Energy bounds for the spin-½ Heisenberg chain with nickel-mean bonds

An infinite chain has spins Sₙ of length ½ (ħ = 1). A bond of type A adds Sₙ·Sₙ₊₁ to H, and one of type B adds −Sₙ·Sₙ₊₁. The letters are those of the infinite word that A → ABBB, B → A generates. Bound the ground-state energy per site, e.

Bounds are rounded outwards (lower ones down, upper ones up). Gaps come from the printed bounds.

The word begins ABBBAAAABBBABBBABBBABBBA. The letter counts transform by [[1, 1], [3, 0]], with leading eigenvalue (1 + √13)/2, so A and B have frequencies (−1 + √13)/6 and (7 − √13)/6. Counting longer words in the substituted ones gives theirs likewise. Share each term equally among the windows of three spins that hold it. H is the sum of the windows' operators, so e is at least the mean of their lowest levels.

bonds | frequency | operator | lowest level
AA | (−5 + 2√13)/9 | 0.5 S₁·S₂ + 0.5 S₂·S₃ | −0.5
AB | (7 − √13)/18 | 0.5 S₁·S₂ − 0.5 S₂·S₃ | −√3/4 ≈ −0.4330
BA | (7 − √13)/18 | −0.5 S₁·S₂ + 0.5 S₂·S₃ | −√3/4 ≈ −0.4330
BB | (7 − √13)/9 | −0.5 S₁·S₂ − 0.5 S₂·S₃ | −0.25

So e ≥ −0.3805.

On four spins equal shares give −0.3781. Shares may depend on the word, if they still add up along the chain. These optimized and rounded ones do better:

bonds | frequency | operator | lowest level
AAA | (−10 + 4√13)/27 | 0.25 S₁·S₂ + 0.5 S₂·S₃ + 0.25 S₃·S₄ | −0.5
AAB | (−5 + 2√13)/27 | 0.25 S₁·S₂ + 0.75 S₂·S₃ − S₃·S₄ | −0.73815
ABB | (7 − √13)/18 | 0 | 0
BAA | (−5 + 2√13)/27 | −S₁·S₂ + 0.75 S₂·S₃ + 0.25 S₃·S₄ | −0.73815
BAB | (31 − 7√13)/54 | −S₁·S₂ + S₂·S₃ − S₃·S₄ | (1 − 2√7)/4 ≈ −1.07288
BBA | (7 − √13)/18 | 0 | 0
BBB | (7 − √13)/18 | −S₂·S₃ | −0.25

So e ≥ −0.3644.

On five spins equal shares give −0.3669. These optimized and rounded ones do better:

bonds | frequency | operator | lowest level
AAAA | (−5 + 2√13)/27 | 0.15 S₁·S₂ + 0.35 S₂·S₃ + 0.35 S₃·S₄ + 0.15 S₄·S₅ | −0.4676
AAAB | (−5 + 2√13)/27 | 0.15 S₁·S₂ + 0.45 S₂·S₃ + 0.75 S₃·S₄ − 0.8 S₄·S₅ | −0.8420
AABB | (−5 + 2√13)/27 | 0.05 S₁·S₂ + 0.1 S₂·S₃ − 0.2 S₃·S₄ − 0.5 S₄·S₅ | −0.2416
ABBB | (7 − √13)/18 | 0 | 0
BAAA | (−5 + 2√13)/27 | −0.8 S₁·S₂ + 0.75 S₂·S₃ + 0.45 S₃·S₄ + 0.15 S₄·S₅ | −0.8420
BABB | (31 − 7√13)/54 | −0.4 S₁·S₂ + 0.5 S₂·S₃ − 0.6 S₃·S₄ − 0.5 S₄·S₅ | −0.6461
BBAA | (−5 + 2√13)/27 | −0.5 S₁·S₂ − 0.2 S₂·S₃ + 0.1 S₃·S₄ + 0.05 S₄·S₅ | −0.2416
BBAB | (31 − 7√13)/54 | −0.5 S₁·S₂ − 0.6 S₂·S₃ + 0.5 S₃·S₄ − 0.4 S₄·S₅ | −0.6461
BBBA | (7 − √13)/18 | 0 | 0

So e ≥ −0.3537.

From above, cut the chain into blocks in symmetrized ground states, so that cut bonds average to zero. For example, open blocks have ground energies −0.750 for A, −0.250 for B, −1.616 for AAA, −1.202 for AAB, −1.105 for ABB, −1.073 for BAB and −0.750 for BBB. Optimized cuts give e ≤ −0.257 for blocks of up to 2 spins, −0.293 for 4, −0.310 for 6, −0.319 for 8, −0.324 for 10, −0.327 for 12 and −0.330 for 14. With up to six, the main blocks are ABBBA (35% of the spins), BBABB (21%) and BBAA (11%). After 8 substitutions A and B become blocks of 1159 and 508 spins that tile the chain with the frequencies of A and B. On them, matrix-product states of bond dimension 16 have energies of at most −397.17 and −173.23, so the mean energy over the mean length gives e ≤ −0.3420.

In the optimized lower bounds below, each window may pass to the next any operator on their common spins, which can beat the shares printed above. A gap is the distance to −0.3420, as a fraction of |e| ≈ 0.3420.

spins | words | equal shares | gap | optimized | gap | time
3 | 4 | −0.3805 | 11% | −0.3805 | 11% | 0.06 s
4 | 7 | −0.3781 | 11% | −0.364 | 6.4% | 0.1 s
5 | 9 | −0.3669 | 7.3% | −0.353 | 3.2% | 0.3 s
6 | 10 | −0.362 | 5.8% | −0.3463 | 1.3% | 0.5 s
7 | 11 | −0.359 | 5.0% | −0.3450 | 0.88% | 0.7 s
8 | 13 | −0.358 | 4.7% | −0.3447 | 0.79% | 4 s

Hence −0.3447 ≤ e ≤ −0.3420. The lower bound comes from the optimized windows of eight spins in this table, by a separate certificate that is not printed.